The magnetization curve of a spin-(3/2, ½) Heisenberg strip with two sites and two triangles per cell

Each cell n ∈ ℤ has spins aₙ and bₙ of lengths 3/2 and ½ (ħ = 1), and

H = H₀ − h Sᶻ_total, with H₀ = Σₙ [−2 aₙ·bₙ + aₙ·aₙ₊₁ + aₙ·bₙ₊₁ + bₙ·aₙ₊₁].

Bound M, the ground state's Sᶻ per cell, for h ≥ 0.

Bounds on energies, M and h are rounded outwards (lower ones down, upper ones up). Widths come from the printed bounds.

Let e(h) be the ground-state energy per cell. At h = 4.8, the translates of

K = −2 a₁·b₁ + 0.5 a₁·a₂ + 0.5 a₂·a₃ + a₁·b₂ + 0.25 b₁·a₂ + 0.75 b₂·a₃ − 1.5 aᶻ₁ − 2.05 aᶻ₂ − 1.25 aᶻ₃ − bᶻ₁ − 3.8 bᶻ₂

add up to H. The lowest sectors of K begin at −8.449 for total Sᶻ = 3/2 (38 states), −8.854 for 5/2 (25), −8.8645 for 7/2 (13) and −8.380 for 9/2 (5). So e(4.8) ≥ −8.865.

Below, L ≤ e comes in the same way from clusters of up to eight spins, with optimized weights. These are separate certificates, which are not printed, and L(4.8) = −8.725 improves on the bound from K. A matrix-product state with ⟨H₀⟩ ≤ ε and magnetization m (both rounded safely) gives e ≤ U = ε − hm, rounded up. Reversing all spins shows that M ≥ 0 for h > 0. A ground state at h is a trial state at h′, so (h′ − h)M ≤ U(h) − L(h′), and the best h′ on each side gives the last column. A cluster certificate proves M = 2 for h > 7.583.

h | ε | m | U | L | proved M
0 | −5.9738 | 0 | −5.9738 | −6.2 | within ±0.28
0.6 | −5.9392 | 0.1041 | −6.0016 | −6.206 | 0 to 0.39
1.2 | −5.8147 | 0.2416 | −6.1046 | −6.301 | 0 to 0.54
1.8 | −5.5936 | 0.3888 | −6.2934 | −6.463 | 0.07 to 0.67
2.4 | −5.2744 | 0.5407 | −6.572 | −6.742 | 0.22 to 0.81
3 | −4.8567 | 0.6954 | −6.9429 | −7.091 | 0.39 to 0.97
3.6 | −4.3406 | 0.8518 | −7.407 | −7.54 | 0.55 to 1.10
4.2 | −3.7265 | 1.0092 | −7.9651 | −8.1 | 0.72 to 1.26
4.8 | −3.0141 | 1.1675 | −8.6181 | −8.725 | 0.89 to 1.41
5.4 | −2.2019 | 1.3267 | −9.366 | −9.471 | 1.06 to 1.54
6 | −1.2864 | 1.4874 | −10.2108 | −10.303 | 1.23 to 1.66
6.6 | −0.2569 | 1.6507 | −11.1515 | −11.205 | 1.41 to 1.83
7.2 | 0.9164 | 1.8207 | −12.1926 | −12.246 | 1.64 to 1.93
7.8 | 2.25 | 2 | −13.35 | −13.35 | 2

The trial magnetization rises at every step of this grid until it saturates.

At h = 3.6, the rows 2.4 and 4.8 give (−6.742 + 7.407)/1.2 ≤ M ≤ (−7.407 + 8.725)/1.2. That interval depends on the cluster (a run of sites in the order a₁, b₁, a₂, …) as follows. The row a₁…a₃ beats the −8.865 of K on the same cluster, because K has simple weights in place of the optimal ones.

best of up to three clusters of each length, by the sum of both L | L(2.4) | L(4.8) | M(3.6) | width, as a part of saturation | time
a₁…b₂ | −7.429 | −9.163 | 0 to 1.47 | 74% | 0.07 s
a₁…a₃ | −6.975 | −8.844 | 0.36 to 1.20 | 42% | 0.2 s
a₁…b₃ | −6.845 | −8.819 | 0.46 to 1.18 | 36% | 0.4 s
a₁…a₄ | −6.765 | −8.752 | 0.53 to 1.13 | 30% | 3 s
first table (up to 8 spins) | −6.742 | −8.725 | 0.55 to 1.10 | 28% | 4 s

The rounded table can't prove an exactly flat plateau, but it limits how wide one can be. A state of magnetization M has ⟨H₀⟩ ≥ L + hM for every row of the first table. To be a ground state it must lie at or below every trial energy, which is possible only between the fields listed here for chosen values of M.

M | ⟨H₀⟩ ≥ | lowest h | highest h
0 | −6.2 | 0 | (−5.5936 + 6.2)/0.3888 ≤ 1.56
1 | −3.9 | (−3.9 + 4.8567)/(1 − 0.6954) ≥ 3.14 | (−2.2019 + 3.9)/(1.3267 − 1) ≤ 5.20